Ground-state bootstrap of coupled anharmonic modes

On the whole of ℝ³, with ħ = 1, H = ½(p_x² + p_y² + p_z²) + V and
  V = −2x² + 0.25x⁴ + y² + 0.5y⁴ + 0.5z² + z⁴ + 0.1xy³ − 0.5y²z².
Bound the ground energy E₀ on both sides.

Bounds, including derived ones, are rounded outwards (lower ones down, upper ones up). Widths and growth factors come from the printed numbers, and keep two significant digits.

The ground state is invariant under z → −z and (x, y) → (−x, −y). The partial derivatives of V are
  V_x = x³ + 0.1y³ − 4x
  V_y = 0.3xy² + 2y³ − yz² + 2y
  V_z = −y²z + 4z³ + z
Stationarity, ⟨[H, O]⟩ = 0, gives
  O = xp_x: ⟨p_x²⟩ = ⟨x⁴⟩ + 0.1⟨xy³⟩ − 4⟨x²⟩
  O = yp_y: ⟨p_y²⟩ = 0.3⟨xy³⟩ + 2⟨y⁴⟩ − ⟨y²z²⟩ + 2⟨y²⟩
  O = zp_z: ⟨p_z²⟩ = −⟨y²z²⟩ + 4⟨z⁴⟩ + ⟨z²⟩
  O = xp_y − yp_x: −⟨x³y⟩ + 0.3⟨x²y²⟩ + 2⟨xy³⟩ − ⟨xyz²⟩ − 0.1⟨y⁴⟩ + 6⟨xy⟩ = 0
So E₀ = ⟨ε⟩, with ε = 0.75x⁴ + 0.3xy³ + 1.5y⁴ − 1.5y²z² + 3z⁴ − 4x² + 2y² + z².

Every state has ⟨O†O⟩ ≥ 0, and the ground state also has ⟨O†[H, O]⟩ ≥ 0, as O cannot lower its energy. For O = ∂_x + W, with a polynomial W, these are ⟨P⟩ ≥ 0 and ⟨N⟩ ≥ 0, where
  P = xV_x + W² − W_x, N = ½V_xx − 2WV_x + 0.5|∇W|², and likewise in the other variables.

From below:
  O = ∂_x + 0.1x: P₁ = x⁴ + 0.1xy³ − 3.99x² − 0.1
  O = ∂_y + 1.5y: P₂ = 0.3xy³ + 2y⁴ − y²z² + 4.25y² − 1.5
  O = ∂_z + 1.4z: P₃ = −y²z² + 4z⁴ + 2.96z² − 1.4
  ε − 0.5P₁ − 0.5P₂ − 0.5P₃ = 0.25x⁴ + 0.1xy³ + 0.5y⁴ − 0.5y²z² + z⁴ − 2.005x² − 0.125y² − 0.48z² + 1.5
This equals −2.7 + vᵀGv, where the positive pivots of G's Gaussian elimination show that it is a sum of squares:
  v = (z², y², xy, x², 1), G = [1, −0.25, 0, 0, −0.24; −0.25, 0.5, 0.05, −0.01, −0.0625; 0, 0.05, 0.02, 0, 0; 0, −0.01, 0, 0.25, −1.0025; −0.24, −0.0625, 0, −1.0025, 4.2], pivots ≈ 1.0, 0.44, 0.014, 0.25, 0.038
Hence E₀ ≥ −2.7.

From above:
  O = ∂_x + 0.6x: N₄ = −1.2x⁴ − 0.12xy³ + 6.3x² − 1.82
  O = ∂_y + 2y: N₅ = −1.2xy³ − 8y⁴ + 4y²z² + 0.3xy − 5y² − 0.5z² + 3
  O = ∂_z + 2.6z: N₆ = 5.2y²z² − 20.8z⁴ − 0.5y² + 0.8z² + 3.88
  −ε − 0.63N₄ − 0.31N₅ − 0.21N₆ = 0.006x⁴ + 0.1476xy³ + 0.98y⁴ − 0.832y²z² + 1.368z⁴ + 0.031x² − 0.093xy − 0.345y² − 1.013z² − 0.5982
This equals −1 + vᵀGv:
  v = (z², y², xy, x², 1), G = [1.368, −0.416, 0, 0, −0.5065; −0.416, 0.98, 0.0738, −0.04, −0.1725; 0, 0.0738, 0.08, 0, −0.0465; 0, −0.04, 0, 0.006, 0.0155; −0.5065, −0.1725, −0.0465, 0.0155, 0.4018], pivots ≈ 1.4, 0.85, 0.074, 0.0040, 0.085
Hence E₀ ≤ 1.

Give weight 1 to x, y and z and weight 2 to each momentum. Both conditions, for all O up to a total weight, and stationarity, for products of two such O, form a semidefinite program in the moments. Its least and greatest ⟨H⟩ bound E₀, and its duals are checked exactly. The width between the bounds is relative to the zero-point energy, E₀ − min V ≈ 2.94.

constraints | free moments | lower | upper | width | seconds
⟨V⟩ with position moments only | 13 | −4.0001 | none | — | 0.02
weight 2, without ⟨O†[H, O]⟩ ≥ 0 | 12 | −2.62 | none | — | 0.04
weight 2 (13 operators) | 12 | −2.62 | 0.83 | 1.2 | 0.05
weight 3 (32 operators) | 32 | −1.21 | 0.40 | 0.55 | 0.1
weight 4 (71 operators) | 65 | −1.070 | −0.50 | 0.19 | 0.9
weight 5 (140 operators) | 129 | −1.0599 | −1.028 | 0.011 | 8
weight 6 (259 operators) | 225 | −1.05863 | −1.0536 | 0.0017 | 110

Trial states give E₀ ≤ −1.0545 (Hartree product) and E₀ ≤ −1.05844 (34 oscillator states a variable).

With constraints left out at weight 4, each bound's distance from the opposite end of the best interval, [−1.05863, −1.05844], grows by the factor in brackets:

restriction | lower | upper
⟨O†O⟩ only without momenta | −2.57 (×130) | −0.35 (×1.3)
⟨O†[H, O]⟩ ≥ 0 only to weight 3, stationarity kept | −1.21 (×13) | 0.40 (×2.6)
⟨O†O⟩ only to weight 3 | −1.21 (×13) | −0.39 (×1.2)
no O of weight 4 acts on x | −1.21 (×13) | 0.38 (×2.6)

The same constraints bound other means. The further columns are uncertified.

mean of | certified at weight 4 | a loose optimum at weight 2, without ⟨O†[H, O]⟩ ≥ 0 | Hartree product state
x² | [2.5, 3.7] | 4.02 | 3.59
y² | [0.2787, 0.2801] | 0.33 | 0.28
z² | [0.26459, 0.26511] | 0.35 | 0.26
xy | [−0.084, −0.055] | −0.054 | −0.044
y²z² | [0.07600, 0.07660] | 0.12 | 0.074
x²z² | [0.67, 0.96] | 1.40 | 0.95
x⁴ | [10.8, 15.8] | 16.16 | 15.59
p_x² | [0.54, 1.28] | 0.062 | 1.24

The covariance of x and y is in [−0.084, −0.055], so they are anticorrelated. The variance of z is at least 0.264, so the dipole sum rule makes its polarizability at least 4 × 0.264² ≥ 0.278. The harmonic approximation min V + ½Σω, with min V ≈ −4 and ω ≈ 1, 1.41, 2.83, gives −1.38, which is provably too low.